Bounds on BeLiHe⁷⁺ (isosceles triangle with apex angle 90°, R = 0.8 bohr) carried over from other molecules

Two electrons move in the continuum around fixed nuclei: Be and Li are each a distance R from He, at an angle of 90°, where R = 0.8. In atomic units Ĥ = h₁ + h₂ + 1/r₁₂, with h = −∇²/2 − 4/r_Be − 2/r_He − 3/r_Li. Energies omit the nuclear repulsion, 6/0.8 + 8/0.8 + 12/1.131 ≈ 28.11. The point group is Cs, with Be at (0.52, 0, 0), He at (−0.17, −0.41, 0) and Li at (−0.58, 0.27, 0). How well do certified results for other charges and sizes bound the energy E of its lowest singlet and triplet, with no new integral?

Bounds are rounded outwards (lower ones down, upper ones up), with L/κ and its weighted sum rounded down and the cost of missing charge up. Percentages come from the printed numbers.

Let another molecule have the certified lower bound L, and fit on some of these centres when enlarged κ times. Scaling gives κT − ΣZ/r + 1/r₁₂ ≥ L/κ with its charges Z, where T is the kinetic energy. From a library of solved molecules of comparable charge and size, a linear program picks some, with weights w that use no more repulsion than Ĥ has (Σw ≤ 1), and leave a share t = 1 − Σwκ ≥ 0 of T. If charges totalling z are missing once w is rounded down, they and tT are bounded like a hydrogenic atom, which costs z²/t for singlets and 5z²/(8t) for triplets. Then E is at least Σ wL/κ less that cost. Each row names a molecule, its charges and the centres that it is put on, and κ is the first two centres' distance here over that in the molecule (rounded up if irrational).

singlets of diatomics | L | κ | Z at Be | Z at He | Z at Li | L/κ | w
Li₂⁴⁺ (3, 3) on Be, Li | −13.512 | 1.131371/1.25 ≈ 0.9051 | 3 | 0 | 3 | −14.929 | 0.185
Be₂⁶⁺ (4, 4) on He, Li | −26.344 | 0.8/0.8 = 1 | 0 | 4 | 4 | −26.344 | 0.1
Be₂⁶⁺ (4, 4) on Be, Li | −20.757 | 1.131371/1.5 ≈ 0.75425 | 4 | 0 | 4 | −27.521 | 0.486
N₂¹²⁺ (7, 7) on Be, He | −79.698 | 0.8/0.5 = 1.6 | 7 | 7 | 0 | −49.812 | 0.214
N₂¹²⁺ (7, 7) on He, Li | −79.698 | 0.8/0.5 = 1.6 | 0 | 7 | 7 | −49.812 | 0.014
weighted sum |  | 0.998809 | 3.997 | 1.996 | 2.997 | −30.1287 | 0.999

With z = 0.003 + 0.004 + 0.003 and t = 0.001191, E ≥ −30.1287 − 0.0840 = −30.2127.

singlets of up to three centres | L | κ | Z at Be | Z at He | Z at Li | L/κ | w
LiHe₂⁵⁺ (3, 2, 2) on Be, He, Li | −15.070 | 0.8/1 = 0.8 | 3 | 2 | 2 | −18.838 | 0.401
BeLiH⁶⁺ (4, 1, 3) on Be, He, Li | −20.150 | 0.8/1 = 0.8 | 4 | 1 | 3 | −25.188 | 0.065
BeHe₂⁶⁺ (4, 2, 2) on Be, He, Li | −20.788 | 0.8/1 = 0.8 | 4 | 2 | 2 | −25.985 | 0.166
Be₂Li⁹⁺ (4, 3, 4) on Be, He, Li | −31.781 | 0.8/0.8 = 1 | 4 | 3 | 4 | −31.781 | 0.266
OC¹²⁺ (8, 6) on Be, Li | −84.816 | 1.131371/0.5 ≈ 2.26275 | 8 | 0 | 6 | −37.484 | 0.1
weighted sum |  | 0.997875 | 3.991 | 1.997 | 2.993 | −25.7070 | 0.998

With z = 0.009 + 0.003 + 0.007 and t = 0.002125, E ≥ −25.7070 − 0.1699 = −25.8769. From above, the library's best singlet trial function for this shape, that of LiHe₂⁵⁺ (3, 2, 2) on Be, He, Li, with κ = 0.8, has T ≤ 6.690, 1/r₁₂ ≤ 1.321 and Σ1/r ≥ 4.434 at Be, 2.919 at He and 1.968 at Li, so E ≤ 6.690/0.8² + (1.321 − 4·4.434 − 2·2.919 − 3·1.968)/0.8 ≤ −24.743.

triplets of diatomics | L | κ | Z at Be | Z at He | Z at Li | L/κ | w
Li₂⁴⁺ (3, 3) on Be, He | −12.860 | 0.8/1.25 = 0.64 | 3 | 3 | 0 | −20.094 | 0.38
B₂⁸⁺ (5, 5) on Be, Li | −34.001 | 1.131371/1 ≈ 1.13138 | 5 | 0 | 5 | −30.053 | 0.381
CB⁹⁺ (6, 5) on He, Be | −46.157 | 0.8/0.6 = 4/3 | 5 | 6 | 0 | −34.618 | 0.057
CB⁹⁺ (6, 5) on He, Li | −46.157 | 0.8/0.6 = 4/3 | 0 | 6 | 5 | −34.618 | 0.085
N₂¹²⁺ (7, 7) on Be, Li | −65.329 | 1.131371/0.8 ≈ 1.41422 | 7 | 0 | 7 | −46.195 | 0.095
weighted sum |  | 74845501/75000000 | 3.995 | 1.992 | 2.995 | −28.3902 | 0.998

With z = 0.005 + 0.008 + 0.005 and t = 154499/75000000, E ≥ −28.3902 − 0.0984 = −28.4886.

triplets of up to three centres | L | κ | Z at Be | Z at He | Z at Li | L/κ | w
LiHeH⁴⁺ (3, 1, 2) on Be, He, Li | −10.425 | 0.8/1.25 = 0.64 | 3 | 1 | 2 | −16.290 | 0.094
LiHe₂⁵⁺ (3, 2, 2) on Be, He, Li | −13.720 | 0.8/1 = 0.8 | 3 | 2 | 2 | −17.150 | 0.428
Be₂Li⁹⁺ (4, 3, 4) on Be, He, Li | −30.386 | 0.8/0.8 = 1 | 4 | 3 | 4 | −30.386 | 0.333
BLiH⁷⁺ (5, 1, 3) on Be, He, Li | −25.794 | 0.8/0.8 = 1 | 5 | 1 | 3 | −25.794 | 0.048
FB¹²⁺ (9, 5) on Be, Li | −77.693 | 1.131371/0.5 ≈ 2.26275 | 9 | 0 | 5 | −34.336 | 0.094
weighted sum |  | 0.9962585 | 3.984 | 1.997 | 2.99 | −23.4557 | 0.997

With z = 0.016 + 0.003 + 0.01 and t = 0.0037415, E ≥ −23.4557 − 0.1405 = −23.5962. From above, the library's best triplet trial function for this shape, that of LiHeH⁴⁺ (3, 1, 2) on Be, He, Li, with κ = 0.64, has T ≤ 6.823, 1/r₁₂ ≤ 0.620 and Σ1/r ≥ 3.662 at Be, 1.793 at He and 2.543 at Li, so E ≤ 6.823/0.64² + (0.620 − 4·3.662 − 2·1.793 − 3·2.543)/0.64 ≤ −22.784.

Solving this system directly shows the losses. In brackets is each bound's distance from the direct upper bound, relative to the ionization energy (the ion's ground energy, from a separate trial function, less this level's upper bound: −13.504 + 24.997 = 11.493 for ¹A′, −13.504 + 23.064 = 9.560 for ³A′):

spin | direct enclosure | direct, without electron repulsion | carried lower bounds | carried upper bound
singlet | [−24.997354, −24.997006] | −27.028 (18%) | −30.2127 (45%), −25.8769 (7.7%) | −24.743 (2.2%)
triplet | [−23.064959, −23.064641] | −24.083 (11%) | −28.4886 (57%), −23.5962 (5.6%) | −22.784 (2.9%)

The carried bounds alone put the triplet at least 1.1468 above the singlet.